A one-particle bond with moving nuclei: masses 100, 100 and 1 and charges 1/2, 1/2 and −1

In the 3D continuum (ħ = 1), three particles with masses 100, 100 and 1 and charges 1/2, 1/2 and −1 have
H = p₁²/200 + p₂²/200 + p₃²/2 + 1/(4r₁₂) − 1/(2r₁₃) − 1/(2r₂₃).
E is the bottom of the spectrum at zero total momentum, with no exchange symmetry imposed.

Final and intermediate bounds are rounded outwards (lower ones down, upper ones up) unless uncertified, with their coefficients and those of P rounded in the safe direction. Gaps come from the printed bounds.

1. Trial states. Any state's mean energy bounds E from above. With R = r₁₂, take ψ² = Rⁿ exp(−r₁₃ − r₂₃ − (b − 1)R). Integrating out particle 3 leaves R the weight (3 + 3R + R²)Rⁿ⁺²e^(−bR), and a factor 1/r₁₃ replaces the bracket by 3 + 3R. Below, the integrals are in units of n!/bⁿ⁺¹. By parts, ψ = e^(−F) has ⟨pᵢ²⟩ = ⟨∇ᵢ²F⟩/2. With ⟨1/r₂₃⟩ = ⟨1/r₁₃⟩, that gives ⟨p₃²⟩ = ⟨1/r₁₃⟩ and ⟨p₁²⟩ = ⟨p₂²⟩ = ⟨2/r₁₃ + 2(b − 1)/R − n/R²⟩/4. The kinetic energy is T = 0.505⟨1/r₁₃⟩ + (2(b − 1)⟨1/R⟩ − n⟨1/R²⟩)/400, and the net attraction is V = ⟨1/r₁₃⟩ − (1/4)⟨1/R⟩. The best dilation gives −V²/(4T). A scan up to n = 24 suggests the last of these:
n = 0, b = 1.7: the norm is 6/1.7² + 18/1.7³ + 24/1.7⁴ ≈ 8.61340, and ⟨1/r₁₃⟩ ≈ (6/1.7² + 18/1.7³)/8.61340 ≈ 0.66639 and ⟨1/R⟩ ≈ (3/1.7 + 6/1.7² + 6/1.7³)/8.61340 ≈ 0.58770.
So T ≤ 0.33859, V ≥ 0.51946 and E ≤ −0.51946²/(4·0.33859) ≤ −0.19923.
n = 3, b = 3.6: the norm is 60/3.6² + 360/3.6³ + 840/3.6⁴ ≈ 17.34682, and ⟨1/r₁₃⟩ ≈ (60/3.6² + 360/3.6³)/17.34682 ≈ 0.711697, ⟨1/R⟩ ≈ (12/3.6 + 60/3.6² + 120/3.6³)/17.34682 ≈ 0.607315 and ⟨1/R²⟩ ≈ (3 + 12/3.6 + 20/3.6²)/17.34682 ≈ 0.454063.
So T ≤ 0.36390, V ≥ 0.55986 and E ≤ −0.55986²/(4·0.36390) ≤ −0.21533.
n = 11, b = 8: the norm is 468/8² + 6552/8³ + 32760/8⁴ ≈ 28.10742, and ⟨1/r₁₃⟩ ≈ (468/8² + 6552/8³)/28.10742 ≈ 0.715447, ⟨1/R⟩ ≈ (36/8 + 468/8² + 2184/8³)/28.10742 ≈ 0.572024 and ⟨1/R²⟩ ≈ (3 + 36/8 + 156/8²)/28.10742 ≈ 0.353554.
So T ≤ 0.37160, V ≥ 0.57244 and E ≤ −0.57244²/(4·0.37160) ≤ −0.22045.

2. Fixed nuclei, from below. Dropping p₁² and p₂² can only lower E (Brattsev and Epstein). With r₁ and r₂ for r₁₃ and r₂₃, in units of length 2, E is at least 1/4 times the least value of ε + 0.5/R, where ε is the lowest level of h = −∇²/2 − 1/r₁ − 1/r₂ with centres R apart. Put ξ = (r₁ + r₂)/R, η = (r₂ − r₁)/R, x = η² and ψ = (ξ + c)^σ·e^(−pξ)P(x), with σ = 2R/(2p) − 1. Then hψ/ψ + 2p²/R² = (GP/P − f)/(2r₁r₂), where y = 1/(ξ + c),
f = σ[2pc + σ + 1 − 2(p(c² − 1) + cσ)y + (σ − 1)(c² − 1)y²] and GP = (1 − x)(p²P − 2P′ − 4xP″) + 4xP′.
By Barta's inequality, P > 0 and GP ≥ P·max f prove that h is at least −2p²/R². P comes from the power series, and a polynomial is nonnegative on [0, 1] if its coefficients' running sums are.
R = 0.89, p = 0.775: σ = 1.78/1.55 − 1 ≈ 0.14839, and c = 0.93 gives f ≤ 0.3844 − 0.0098y + 0.0171y² ≤ 0.3844 for 0 < y ≤ 1/1.93. P = 1 + 0.108x has GP − 0.3844P = 0.000225 + 0.0707273x − 0.0648675x² ≥ 0. So R²ε ≥ −1.20125.
R = 1.4, p = 1.14: σ = 2.8/2.28 − 1 ≈ 0.22807, and c = 0.9 gives f ≤ 0.749 + 0.006y + 0.034y² ≤ 0.762 for 0 < y ≤ 1/1.9. P = 1 + 0.26x has GP − 0.762P = 0.0176 + 0.400176x − 0.337896x² ≥ 0. So R²ε ≥ −2.5992.
R = 2.4, p = 1.72: σ = 4.8/3.44 − 1 ≈ 0.39535, and c = 0.9 gives f ≤ 1.776 − 0.022y + 0.046y² ≤ 1.778 for 0 < y ≤ 1/1.9. P = 1 + 0.59x + 0.1x² has GP − 1.778P = 0.0004 + 0.078036x + 0.372584x² − 0.29584x³ ≥ 0. So R²ε ≥ −5.9168.

3. Between those distances. R²ε is concave, since in units of R the operator R²h is linear in R. So it lies above its chords, and for U = ε + 0.5/R:
R ≤ 0.50: the united atom gives R²ε ≥ −2R², and U ≥ −1.
0.50 to 0.89: R²ε ≥ 0.399 − 1.799R, so U ≥ 0.399/R² − 1.299/R ≥ −1.058, with the minimum at R ≈ 0.614.
0.89 to 1.4: R²ε ≥ 1.239 − 2.742R, so U ≥ 1.239/R² − 2.242/R ≥ −1.015, with the minimum at R ≈ 1.11.
1.4 to 2.4: R²ε ≥ 2.046 − 3.318R, so U ≥ 2.046/R² − 2.818/R ≥ −0.971, with the minimum at R ≈ 1.45.
R ≥ 2.4: ε rises with R (Lieb and Simon), so U ≥ −5.9168/2.4² ≥ −1.028.
So E ≥ −(1/4)·1.058 = −0.2645.

Result: −0.2645 ≤ E ≤ −0.22045. The gap is 20.0% of the trial state's total binding, 0.22045. The continuum starts with the atom of particles 1 and 3, at −(100/101)·(1/2)²/2 = −25/202. So the system is bound by at least 0.09668, against 0.07546 from n = 0. The exact fixed-nucleus curve, which guided each R and p, would give −0.238 as the lower bound (uncertified).

Second case. Three particles with masses 100, 100 and 1 and charges 2/3, 2/3 and −1 have
H = p₁²/200 + p₂²/200 + p₃²/2 + 4/(9r₁₂) − 2/(3r₁₃) − 2/(3r₂₃).

1. Trial states. The kinetic energy is T = 0.505⟨1/r₁₃⟩ + (2(b − 1)⟨1/R⟩ − n⟨1/R²⟩)/400, and the net attraction is V = (4/3)⟨1/r₁₃⟩ − (4/9)⟨1/R⟩. The best dilation gives −V²/(4T). A scan up to n = 24 suggests the last of these:
n = 0, b = 1.46: the norm is 6/1.46² + 18/1.46³ + 24/1.46⁴ ≈ 13.88061, and ⟨1/r₁₃⟩ ≈ (6/1.46² + 18/1.46³)/13.88061 ≈ 0.619468 and ⟨1/R⟩ ≈ (3/1.46 + 6/1.46² + 6/1.46³)/13.88061 ≈ 0.489713.
So T ≤ 0.31396, V ≥ 0.60830 and E ≤ −0.60830²/(4·0.31396) ≤ −0.2946.
n = 4, b = 3.5: the norm is 90/3.5² + 630/3.5³ + 1680/3.5⁴ ≈ 33.23615, and ⟨1/r₁₃⟩ ≈ (90/3.5² + 630/3.5³)/33.23615 ≈ 0.663158, ⟨1/R⟩ ≈ (15/3.5 + 90/3.5² + 210/3.5³)/33.23615 ≈ 0.497368 and ⟨1/R²⟩ ≈ (3 + 15/3.5 + 30/3.5²)/33.23615 ≈ 0.292895.
So T ≤ 0.33819, V ≥ 0.66315 and E ≤ −0.66315²/(4·0.33819) ≤ −0.3250.
n = 13, b = 8: the norm is 630/8² + 10080/8³ + 57120/8⁴ ≈ 43.47656, and ⟨1/r₁₃⟩ ≈ (630/8² + 10080/8³)/43.47656 ≈ 0.679245, ⟨1/R⟩ ≈ (42/8 + 630/8² + 3360/8³)/43.47656 ≈ 0.498113 and ⟨1/R²⟩ ≈ (3 + 42/8 + 210/8²)/43.47656 ≈ 0.265229.
So T ≤ 0.35184, V ≥ 0.68427 and E ≤ −0.68427²/(4·0.35184) ≤ −0.3326.

2. Fixed nuclei, from below. With r₁ and r₂ for r₁₃ and r₂₃, in units of length 3/2, and since 2/3 > 0.666, E is at least 4/9 times the least value of ε + 0.666/R, where ε is the lowest level of h = −∇²/2 − 1/r₁ − 1/r₂ with centres R apart.
R = 1.1, p = 0.928: σ = 2.2/1.856 − 1 ≈ 0.18534, and c = 0.92 gives f ≤ 0.5362 − 0.0103y + 0.0232y² ≤ 0.5372 for 0 < y ≤ 1/1.92. P = 1 + 0.16x has GP − 0.5372P = 0.003984 + 0.15065344x − 0.13778944x² ≥ 0. So R²ε ≥ −1.722368.
R = 1.7, p = 1.31: σ = 3.4/2.62 − 1 ≈ 0.29771, and c = 0.9 gives f ≤ 1.089 − 0.011y + 0.040y² ≤ 1.095 for 0 < y ≤ 1/1.9. P = 1 + 0.3105x + 0.0283x² has GP − 1.095P = 0.0001 + 0.00015155x + 0.05072808x² − 0.04856563x³ ≥ 0. So R²ε ≥ −3.4322.
R = 4, p = 2.53: σ = 8/5.06 − 1 ≈ 0.58103, and c = 0.896 gives f ≤ 3.553 − 0.025y + 0.049y² ≤ 3.554 for 0 < y ≤ 1/1.896. P = 1 + 1.42x + 0.51x² + 0.08x³ has GP − 3.554P = 0.0069 + 0.041698x + 0.162641x² + 0.323293x³ − 0.512072x⁴ ≥ 0. So R²ε ≥ −12.8018.

3. Between those distances. R²ε is concave, since in units of R the operator R²h is linear in R. So it lies above its chords, and for U = ε + 0.666/R:
R ≤ 0.58: the united atom gives R²ε ≥ −2R², and U ≥ −0.852.
0.58 to 1.1: R²ε ≥ 0.498 − 2.019R, so U ≥ 0.498/R² − 1.353/R ≥ −0.919, with the minimum at R ≈ 0.736.
1.1 to 1.7: R²ε ≥ 1.412 − 2.850R, so U ≥ 1.412/R² − 2.184/R ≥ −0.845, with the minimum at R ≈ 1.29.
1.7 to 4: R²ε ≥ 3.493 − 4.074R, so U ≥ 3.493/R² − 3.408/R ≥ −0.832, with the minimum at R ≈ 2.05.
R ≥ 4: ε rises with R (Lieb and Simon), so U ≥ −12.8018/4² ≥ −0.801.
So E ≥ −(4/9)·0.919 = −919/2250 ≥ −0.4085.

Result: −0.4085 ≤ E ≤ −0.3326. The gap is 22.8% of the trial state's total binding, 0.3326. The continuum starts with the atom of particles 1 and 3, at −(100/101)·(2/3)²/2 = −200/909. So the system is bound by at least 0.1125, against 0.0745 from n = 0. The exact fixed-nucleus curve would give −0.360 as the lower bound (uncertified).